Three-index conditions on a few orbitals: aminoallene (H₂CCCHNH₂), (6e, 6o)

The model geometry is C1, with these bond lengths in Å: C1–C2 1.30; C2–C3 1.30; C3–N 1.40; C1–H1 1.08; C1–H2 1.08; C3–H3 1.08; N–H4 1.01; N–H5 1.01. Angles: C1–C2–C3 180°, C2–C3–N 126°, H3–C3–N 114°, H4–N–C3 113°, H5–N–C3 114°, H1–C1–C2 123°, H2–C1–C2 121°. Dihedrals: C2–C3–N–H4 −16°, H5–N–C3–C2 −145°, H1–C1–C3–N 96°, H2–C1–C3–N −85°, H3–C3–N–H4 169°. H is the Coulomb Hamiltonian of 6 electrons in the 6 natural orbitals of a singlet CASSCF/cc-pVDZ solution, with 12 inner orbitals kept full. This finite model is defined by its integrals in double precision, and its lower bounds say nothing about the continuum.

Orbitals (main atomic weights):
1: σ(N–H4); N 2p 51%, H4 1s 37%
2: π(C2–C3); C2 2p 51%, C3 2p 43%
3: π(C1–C2); C1 2p 52%, C2 2p 46%
4: π*(C1–C2); C2 2p 49%, C1 2p 47%
5: π*(C2–C3); C3 2p 47%, C2 2p 44%
6: σ*(N–H4); H4 1s 58%, N 2p 26%

The determinant Φ with occupations |222000⟩ lies at −170.9014 hartree. E is H's lowest singlet eigenvalue, in millihartree (mEh) from there, and −E will be called the correlation energy. On which orbitals must T1 and T2′ be imposed to mend the DQG lower bound?

Energy bounds are rounded outwards (lower ones down, upper ones up). The gaps and percentages that follow come from the printed numbers.

⟨H⟩ is linear in the one- and two-electron density matrices (the moments), so its minimum under conditions that every state obeys is a lower bound, here certified in interval arithmetic. The minimizing moments are called the optimum. With annihilators a, occupations n = a†a and their total N, ⟨B†B⟩ ≥ 0 for any linear combination B of monomials aa (D), a†a† (Q) or a†a (G). For aaa (T1) or a†aa (T2), the three-electron terms cancel in ⟨B†B + BB†⟩ ≥ 0. T2′ is ⟨B†B + CC†⟩ ≥ 0, where C is of type a†aa and B adds single annihilators to it. The moments are spin-invariant, and obey the sum rules ⟨X(N − 6)⟩ = ⟨XS_z⟩ = 0 for X = 1 or a†a.

Full CI (175 singlet functions) gives a state Ψ with the leading weights |222000⟩ 0.921, |220200⟩ 0.035, |202020⟩ 0.032, |022002⟩ 0.0081, |211110⟩ 0.0018, |200220⟩ 0.0013 and occupations 1.982, 1.931, 1.925, 0.075, 0.069, 0.018. Ψ proves E ≤ −71.0147 and is numerically exact, so a lower bound's gap to that is its own slack. DQG gives E ≥ −72.581 in 0.2 s, a gap of 1.5663 mEh, or 2.2% of the correlation energy.

Restricted to k orbitals, T1 and T2′ are matrices with one row for each operator, or k(2k² − k + 1) spin-adapted rows. The DQG optimum, with (uncertified) occupations 1.982, 1.929, 1.923, 0.077, 0.071, 0.018, violates them by over 10⁻⁵ on 5 of the 15 pairs, 20 of the 20 triples and 15 of the 15 quadruples of orbitals. An eigenvalue is the least value of a condition's mean square over B with coefficients of norm 1. Each line below adds the conditions on one of the most violated sets to DQG, or on all sets of a size at once, as separate matrices.
orbitals | rows | lowest eigenvalue | E ≥ | DQG gap closed
{1,2} | 14 | −0.00010 | −72.581 | 0%
{3,6} | 14 | −0.00010 | −72.581 | 0%
{1,3,4} | 48 | −0.0077 | −72.575 | 0.4%
{3,4,6} | 48 | −0.0056 | −72.571 | 0.6%
{1,3,6} | 48 | −0.0028 | −72.561 | 1.3%
{2,3,4,5} | 116 | −0.010 | −71.393 | 76%
{1,3,4,6} | 116 | −0.0093 | −72.547 | 2.2%
{1,2,3,4} | 116 | −0.0089 | −72.353 | 15%
{1,3,4,5} | 116 | −0.0087 | −72.325 | 16%
all pairs | 210 | – | −72.579 | 0.1%
all triples | 960 | – | −72.244 | 22%
all quadruples | 1740 | – | −71.238 | 86%

Now grow the best of those quadruples, 2 [π(C2–C3)], 3 [π(C1–C2)], 4 [π*(C1–C2)] and 5 [π*(C2–C3)], by adding each time the orbital that exposes the lowest eigenvalue. The DQG optimum violates T1 on the set. Take B₁ = a₅↓a₅↑a₃↑ and B₂ = a₅↑a₄↓a₂↑ (braces are anticommutators).
rounded mean of | Ψ | DQG
{B₁†, B₁} = n₃↑n₅↑n₅↓ + (1−n₃↑)(1−n₅↑)(1−n₅↓) = 1 − n₃↑ − n₅↑ − n₅↓ + n₃↑n₅↑ + n₃↑n₅↓ + n₅↑n₅↓ | 0.0672 | 0.0658
{B₂†, B₂} = n₂↑n₄↓n₅↑ + (1−n₂↑)(1−n₄↓)(1−n₅↑) | 0.0012 | −0.0001
{B₁†, B₂} = −[n₅↑ + (1−n₅↑)]a†₃↑a†₅↓a₄↓a₂↑ = −a†₃↑a†₅↓a₄↓a₂↑ | 0.0077 | 0.0114
The last column's −0.0001 for B₂ is already impossible, and the cross term makes it worse. For B = B₁ − 4B₂, ⟨B†B + BB†⟩ = 0.0658 − 16×0.0001 − 8×0.0114 = −0.0270, against 0.0248 in Ψ.
The DQG optimum violates T2′ on the set. Take B₁ = a†₄↓a₅↓a₅↑ and B₂ = a†₃↑a₅↑a₂↑.
rounded mean of | Ψ | DQG
{B₁†, B₁} = (1−n₄↓)n₅↑n₅↓ + n₄↓(1−n₅↑)(1−n₅↓) = n₄↓ − n₄↓n₅↑ − n₄↓n₅↓ + n₅↑n₅↓ | 0.0673 | 0.0658
{B₂†, B₂} = n₂↑(1−n₃↑)n₅↑ + (1−n₂↑)n₃↑(1−n₅↑) | 0.0013 | 0.0000
{B₁†, B₂} = −[n₅↑ + (1−n₅↑)]a†₃↑a†₅↓a₄↓a₂↑ = −a†₃↑a†₅↓a₄↓a₂↑ | 0.0077 | 0.0114
In the last column B₂ has a mean square of about zero, which by Cauchy–Schwarz leaves no room for such a cross term. For B = B₁ − 4B₂, ⟨B†B + BB†⟩ = 0.0658 + 16×0.0000 − 8×0.0114 = −0.0254, against 0.0265 in Ψ. With 116 rows on {2,3,4,5} (0.3 s), E ≥ −71.393: 76% of the DQG gap is closed.

Adding orbital 1 or 6 would expose an eigenvalue of −0.0069 or −0.0048, so 1 [σ(N–H4)] is next. The previous optimum violates T1 on the enlarged set. Take B₁ = a₅↑a₄↑a₁↓ and B₂ = a₅↑a₄↑a₂↓.
rounded mean of | Ψ | optimum
{B₁†, B₁} = n₁↓n₄↑n₅↑ + (1−n₁↓)(1−n₄↑)(1−n₅↑) = 1 − n₁↓ − n₄↑ − n₅↑ + n₁↓n₄↑ + n₁↓n₅↑ + n₄↑n₅↑ | 0.0095 | 0.0035
{B₂†, B₂} = n₂↓n₄↑n₅↑ + (1−n₂↓)(1−n₄↑)(1−n₅↑) | 0.0002 | 0.0002
{B₁†, B₂} = [n₄↑n₅↑ − (1−n₄↑)(1−n₅↑)]a†₁↓a₂↓ = −(1 − n₄↑ − n₅↑)a†₁↓a₂↓ | 0.0005 | 0.0023
In the last column the cross term's size exceeds the Cauchy–Schwarz limit √(0.0035×0.0002) = 0.0008. For B = B₁ − 2B₂, ⟨B†B + BB†⟩ = 0.0035 + 4×0.0002 − 4×0.0023 = −0.0049, against 0.0083 in Ψ.
The previous optimum violates T2′ on the enlarged set. Take B₁ = a†₂↓a₂↑a₁↑ and B₂ = a†₁↓a₂↑a₁↑.
rounded mean of | Ψ | optimum
{B₁†, B₁} = n₁↑n₂↑(1−n₂↓) + (1−n₁↑)(1−n₂↑)n₂↓ = n₂↓ + n₁↑n₂↑ − n₁↑n₂↓ − n₂↑n₂↓ | 0.0010 | 0.0008
{B₂†, B₂} = n₁↑(1−n₁↓)n₂↑ + (1−n₁↑)n₁↓(1−n₂↑) | 0.0001 | −0.0002
{B₁†, B₂} = −[n₁↑n₂↑ − (1−n₁↑)(1−n₂↑)]a†₁↓a₂↓ = (1 − n₁↑ − n₂↑)a†₁↓a₂↓ | 0.0000 | 0.0013
The last column's −0.0002 for B₂ is already impossible, and the cross term makes it worse. For B = B₁ − B₂, ⟨B†B + BB†⟩ = 0.0008 − 0.0002 − 2×0.0013 = −0.0020, against 0.0011 in Ψ. With 230 rows on {1,2,3,4,5} (0.5 s), E ≥ −71.274: 83% of the DQG gap is closed.

Orbital 6 [σ*(N–H4)] comes last. The previous optimum violates T1 on the enlarged set. Take B₁ = a₄↑a₃↑a₁↑ and B₂ = a₆↑a₃↑a₁↑.
rounded mean of | Ψ | optimum
{B₁†, B₁} = n₁↑n₃↑n₄↑ + (1−n₁↑)(1−n₃↑)(1−n₄↑) = 1 − n₁↑ − n₃↑ − n₄↑ + n₁↑n₃↑ + n₁↑n₄↑ + n₃↑n₄↑ | 0.0006 | 0.0009
{B₂†, B₂} = n₁↑n₃↑n₆↑ + (1−n₁↑)(1−n₃↑)(1−n₆↑) | 0.0000 | 0.0000
{B₁†, B₂} = [n₁↑n₃↑ − (1−n₁↑)(1−n₃↑)]a†₄↑a₆↑ = −(1 − n₁↑ − n₃↑)a†₄↑a₆↑ | 0.0000 | −0.0009
In the last column B₂ has a mean square of about zero, which by Cauchy–Schwarz leaves no room for such a cross term. For B = B₁ + B₂, ⟨B†B + BB†⟩ = 0.0009 + 0.0000 − 2×0.0009 = −0.0009, against 0.0006 in Ψ.
The previous optimum violates T2′ on the enlarged set. Take B₁ = a†₆↓a₄↑a₃↑ and B₂ = a†₆↓a₆↑a₃↑.
rounded mean of | Ψ | optimum
{B₁†, B₁} = n₃↑n₄↑(1−n₆↓) + (1−n₃↑)(1−n₄↑)n₆↓ = n₆↓ + n₃↑n₄↑ − n₃↑n₆↓ − n₄↑n₆↓ | 0.00065 | 0.00089
{B₂†, B₂} = n₃↑n₆↑(1−n₆↓) + (1−n₃↑)(1−n₆↑)n₆↓ | 0.00017 | 0.00018
{B₁†, B₂} = [n₃↑(1−n₆↓) − (1−n₃↑)n₆↓]a†₄↑a₆↑ = (n₃↑ − n₆↓)a†₄↑a₆↑ | 0.00002 | −0.00083
In the last column the cross term's size exceeds the Cauchy–Schwarz limit √(0.00089×0.00018) = 0.00040. For B = B₁ + B₂, ⟨B†B + BB†⟩ = 0.00089 + 0.00018 − 2×0.00083 = −0.00059, against 0.00086 in Ψ. With 402 rows on {1,2,3,4,5,6} (1.6 s), E ≥ −71.0333: 99% of the DQG gap is closed, and 0.0186 mEh (0.026% of the correlation energy) is left.

Leaving one orbital out loses part of the full gain, from DQG to T1 and T2′ on all orbitals:
orbital | occupation in Ψ | E ≥ | share of the full gain lost
1 [σ(N–H4)] | 1.982 | −71.255 | 14%
2 [π(C2–C3)] | 1.931 | −72.219 | 77%
3 [π(C1–C2)] | 1.925 | −72.184 | 74%
4 [π*(C1–C2)] | 0.075 | −72.209 | 76%
5 [π*(C2–C3)] | 0.069 | −72.244 | 78%
6 [σ*(N–H4)] | 0.018 | −71.274 | 16%

So 4 of the 6 orbitals, with 29% of the rows, bring 77% of what all 6 gain.